Ground-state bootstrap of two coupled Kerr oscillators with two-photon driving

Bosonic modes a and b have, with no cut-off on the number of quanta,
  H = a†²a² + 2a†a − (a†² + a²) + 0.5b†²b² + 0.25(b†² + b²) + 0.5(a†b† + ab) + 2a†b†ab.
Bound its lowest eigenvalue E₀ on both sides.

Bounds, including derived ones, are rounded outwards (lower ones down, upper ones up). Widths and growth factors come from the printed numbers, and keep two significant digits.

Means are taken in a ground state, averaged over (a, b) → (−a, −b) and complex conjugation, so they are real. The equations of motion are
  [a, H] = 2a†a² + 2b†ab − 2a† + 2a + 0.5b†
  [b, H] = 2a†ab + b†b² + 0.5a† + 0.5b†
Stationarity, ⟨[O, H]⟩ = 0, gives
  O = a²: 4⟨a†a³⟩ + 4⟨b†a²b⟩ + 6⟨a²⟩ − 4⟨a†a⟩ + ⟨b†a⟩ − 2 = 0
  O = a†b: −⟨b†²ab⟩ + 0.5⟨a²⟩ + 2.5⟨ab⟩ − 2⟨b†a⟩ − 0.5⟨b²⟩ = 0
  O = ab: 4⟨a†a²b⟩ + 3⟨b†ab²⟩ + 0.5⟨a†a⟩ + 4⟨ab⟩ − 1.5⟨b†a⟩ + 0.5⟨b†b⟩ + 0.5 = 0
  O = b²: 4⟨a†ab²⟩ + 2⟨b†b³⟩ + ⟨b†a⟩ + ⟨b²⟩ + ⟨b†b⟩ + 0.5 = 0
No operator lowers the ground energy, so ⟨O†[H, O]⟩ ≥ 0:
  O = a: −2⟨a†²a²⟩ − 2⟨a†b†ab⟩ + 2⟨a²⟩ − 2⟨a†a⟩ − 0.5⟨ab⟩ ≥ 0
  O = a†: 2⟨a†²a²⟩ + 2⟨a†b†ab⟩ − 2⟨a²⟩ + 6⟨a†a⟩ + 0.5⟨ab⟩ + 2⟨b†b⟩ + 2 ≥ 0
  O = b: −2⟨a†b†ab⟩ − ⟨b†²b²⟩ − 0.5⟨ab⟩ − 0.5⟨b²⟩ ≥ 0
  O = b†: 2⟨a†b†ab⟩ + ⟨b†²b²⟩ + 2⟨a†a⟩ + 0.5⟨ab⟩ + 0.5⟨b²⟩ + 2⟨b†b⟩ ≥ 0
  O = a†a: 4⟨a²⟩ − 0.5⟨ab⟩ ≥ 0
  O = a†b: ⟨a†b†²ab²⟩ − 0.5⟨a†a²b⟩ − 2⟨b†a²b⟩ − 0.5⟨a†ab²⟩ + 2⟨a†b†ab⟩ + 0.5⟨b†ab²⟩ + ⟨b†²b²⟩ − ⟨ab⟩ − 0.5⟨b²⟩ + 2⟨b†b⟩ ≥ 0

For a short certificate, H equals −0.62 + Σ v†Gv, where the positive pivots of G's Gaussian elimination show that it is a sum of squares:
  v = (b², ab, a², 1), G = [0.5, 0, 0, 0.25; 0, 2, 0, 0.5; 0, 0, 1, −0.39; 0.25, 0.5, −0.39, 0.41], pivots ≈ 0.50, 2.0, 1.0, 0.0079
    v†Gv = a†²a² + 2a†b†ab + 0.5b†²b² − 0.39(a†² + a²) + 0.5(a†b† + ab) + 0.25(b†² + b²) + 0.41
  v = (a, a†), G = [1.79, −0.61; −0.61, 0.21], pivots ≈ 1.8, 0.0021
    v†Gv = −0.61(a†² + a²) + 2a†a + 0.21
So E₀ ≥ −0.62.

By themselves, squares O†O with O above degree 2 add nothing, since their leading terms can't cancel. They count in the rows that impose both ⟨O†O⟩ ≥ 0 and ⟨O†[H, O]⟩ ≥ 0. The table has the least and greatest ⟨H⟩ that the constraints allow, for all O up to a degree, from exactly checked semidefinite duals. The width between them is relative to 0.364, the best upper bound's gain over the best coherent state, whose energy is about −0.151.

constraints | free moments | lower | upper | width | seconds
squares only | 25 | −0.532 | none | — | 0.04
both, degree 2 | 35 | −0.532 | −0.417 | 0.32 | 0.1
both, degree 3 | 76 | −0.5147835 | −0.5121 | 0.0074 | 0.7
both, degree 4 | 138 | −0.514779456 | −0.514779428 | 7.7×10⁻⁸ | 9

A trial state with 30 oscillator states a mode gives E₀ ≤ −0.514779455. With constraints left out at degree 3, each bound's distance from the opposite end of the best interval, [−0.514779456, −0.514779455], grows by the factor in brackets:

restriction | lower | upper
O above degree 2 only annihilates | −0.526 (×2800) | −0.426 (×33)
O above degree 2 has at most one creation operator | −0.514806 (×6.6) | −0.463 (×19)
no O above degree 2 mixes modes | −0.5239 (×2300) | −0.439 (×28)
⟨O†[H, O]⟩ ≥ 0 only to degree 2, stationarity kept | −0.5147835 (×1.0) | −0.465 (×19)
⟨O†O⟩ only to degree 2 | −0.528 (×3300) | −0.501 (×5.1)

With ⟨H⟩ at most the trial state's energy, the constraints bound other means, beside uncertified values.

mean of | certified at degree 3 | an optimum with squares only
a†a | [0.12689, 0.12691] | 0.13
b†b | [0.17525, 0.17535] | 0.23
a†²a² | [0.12870, 0.12873] | 0.15
a†² + a² | [0.69326, 0.69330] | 0.73
a†b + b†a | [0.01570, 0.01574] | 0.00067
a†b† + ab | [−0.25164, −0.25162] | −0.27
a†b†ab | [0.02034, 0.02036] | 0.021

The best coherent state, rounded to a = −0.1i and b = −0.7i, gives E₀ ≤ −0.145. On the Fock states |0, 0⟩, |0, 2⟩, |1, 1⟩, |2, 0⟩, |4, 0⟩,
  H = [0, 0.25√2, 0.5, −√2, 0; 0.25√2, 1, 0, 0, 0; 0.5, 0, 4, 0, 0; −√2, 0, 0, 6, −2√3; 0, 0, 0, −2√3, 20],
and the vector (1, −0.24, −0.11, 0.24, 0.04) gives E₀ ≤ −0.479. The ratio ⟨a†²a²⟩/⟨a†a⟩² is in [7.9907, 7.9952], so the quanta are bunched. The variance of i(a† − a) is in [0.5604, 0.5606], below the vacuum's 1. The covariance of a†a and b†b is negative, in [−0.001914, −0.001877].